The Ising ferromagnet in a field on the trellis lattice, from its Lee–Yang zeros

The infinite trellis lattice has sites A and B in each cell (r₁,r₂). The bonds are A–A(1,0), A–B, A–B(−1,0), A–B(0,−1), B–B(1,0) and their translates, where a bare letter means cell 0. Relative to all spins up, each bond of unlike spins has weight u = e^(−2βJ) = 2/3, and each down spin z = e^(−2βh) = 1/2. Bound p = lim (ln Z)/N per site.

Bounds, including that on the zeros' angle, are rounded outwards (lower ones down, upper ones up). Gaps come from the printed numbers.

By Lee and Yang all zeros lie at z = e^(iθ), so p is the mean of g(x) = ½ ln(1/4 + (1/2)x) over x = 2 − 2cos θ in [0, 4], and g's derivatives alternate in sign. The cluster expansion p = Σ bₖzᵏ gives cₖ = ⟨cos kθ⟩ = −k bₖ, and then ⟨x⟩ = 2 − 2c₁, ⟨x²⟩ = 6 − 8c₁ + 2c₂, and so on.

A cell has two sites of coordination 5, five bonds, two triangles and three four-rings. Expanding the density of down spins on Weitz's tree of self-avoiding walks gives:
b₁ = u⁵, so c₁ = −32/243
b₂ = (5/2)u⁸ − 3u¹⁰, so c₂ ≈ −0.09104
b₃ = u⁹ + 7u¹¹ − 22u¹³ + (43/3)u¹⁵, so c₃ ≈ −0.07989
b₄ = u¹⁰ + (11/2)u¹² + 12u¹⁴ − (481/4)u¹⁶ + 185u¹⁸ − (167/2)u²⁰, so c₄ ≈ −0.07133
b₅ = u¹¹ + 7u¹³ + 17u¹⁵ − 39u¹⁷ − 498u¹⁹ + 1537u²¹ − 1568u²³ + (2716/5)u²⁵, so c₅ ≈ −0.06033
b₆ = u¹² + (19/2)u¹⁴ + 31u¹⁶ − (59/2)u¹⁸ − 475u²⁰ − (2411/2)u²² + (57815/6)u²⁴ − (35295/2)u²⁶ + 13472u²⁸ − 3792u³⁰, so c₆ ≈ −0.04979
The next cₖ are about −0.0396, −0.0298, −0.0202.

For k = 0, 1, …, the moments mₖ = ⟨xᵏ⟩ begin 1, 550/243, 135250/19683, then about 23.0179, 80.7862, 291.343. The means of (4 − x)xᵏ begin 422/243, 42950/19683, then about 4.46776, 11.2854, 31.8020. These means, and the rules and series below, use the unrounded cₖ.

A Gauss, Radau or Lobatto rule replaces the spectrum by a few weighted nodes with the same moments up to order K, fixing none, one or both ends of x's range as nodes. The others are the roots of a polynomial that is orthogonal under the weight which vanishes at those ends. The rule integrates a Hermite interpolant of g, whose remainder has one sign, so rules with a node at 0 give lower bounds and the others upper bounds.
K = 1: Lobatto gives (211/486) g(0) + (275/486) g(4) ≈ −0.301 + 0.229, so p ≥ −0.072.
   Gauss gives g(550/243), so p ≤ 0.162.
K = 2: Radau gives (413/1623) g(0) + 0.7455 g(2705/891) ≈ −0.176 + 0.212, so p ≥ 0.036.
   Radau gives 0.6330 g(1.257) + 0.3670 g(4) ≈ −0.041 + 0.149, so p ≤ 0.108.
K = 3: Lobatto gives 0.16772 g(0) + 0.5458 g(2.047) + 0.28645 g(4) ≈ −0.1163 + 0.0660 + 0.1161, so p ≥ 0.065.
   Gauss, from the roots of x² − 4.26943x + 2.79191, gives 0.4516 g(0.8061) + 0.5484 g(3.463) ≈ −0.096 + 0.188, so p ≤ 0.092.
K = 4: Radau, from the roots of x² − 5.05634x + 5.18090, gives 0.117338 g(0) + 0.426856 g(1.42783) + 0.455806 g(3.6285) ≈ −0.08133 − 0.00784 + 0.16518, so p ≥ 0.0760.
   Radau, from the roots of x² − 3.2861x + 1.5563, gives 0.34505 g(0.5738) + 0.43054 g(2.712) + 0.22441 g(4) ≈ −0.1073 + 0.1020 + 0.0910, so p ≤ 0.0857.

Gaps are relative to the last row's midpoint, p ≈ 0.0822.
K | p ≥ | p ≤ | gap/p
5 | 0.0797 | 0.0837 | 4.9%
6 | 0.0812 | 0.0828 | 1.9%
7 | 0.08180 | 0.08247 | 0.82%
8 | 0.08205 | 0.08234 | 0.35%
9 | 0.08215 | 0.08228 | 0.16%
These rules and 9 exact moments took 1 s. Up to K = 1 the lower rules don't beat the trivial p ≥ 0. The cluster expansion begins with about 0.065844 + 0.011380 + 0.0033288 + 0.0011145 ≈ 0.08167. Over a range of z, K = 8 gives:
z | p ≥ | p ≤
1/10 | 0.013652 | 0.013653
1/4 | 0.036266 | 0.036268
1/2 | 0.08205 | 0.08234
3/4 | 0.1406 | 0.1487
9/10 | 0.171 | 0.207

The magnetization is M = ⟨(3/4)/(1/4 + (1/2)x)⟩. That function's derivatives have the opposite signs, so the K = 9 rules swap sides and give 0.7869 ≤ M ≤ 0.7892. The lowest node of the upper rule for p, x = 0.224, proves that zeros come within 0.478 radians of z = 1.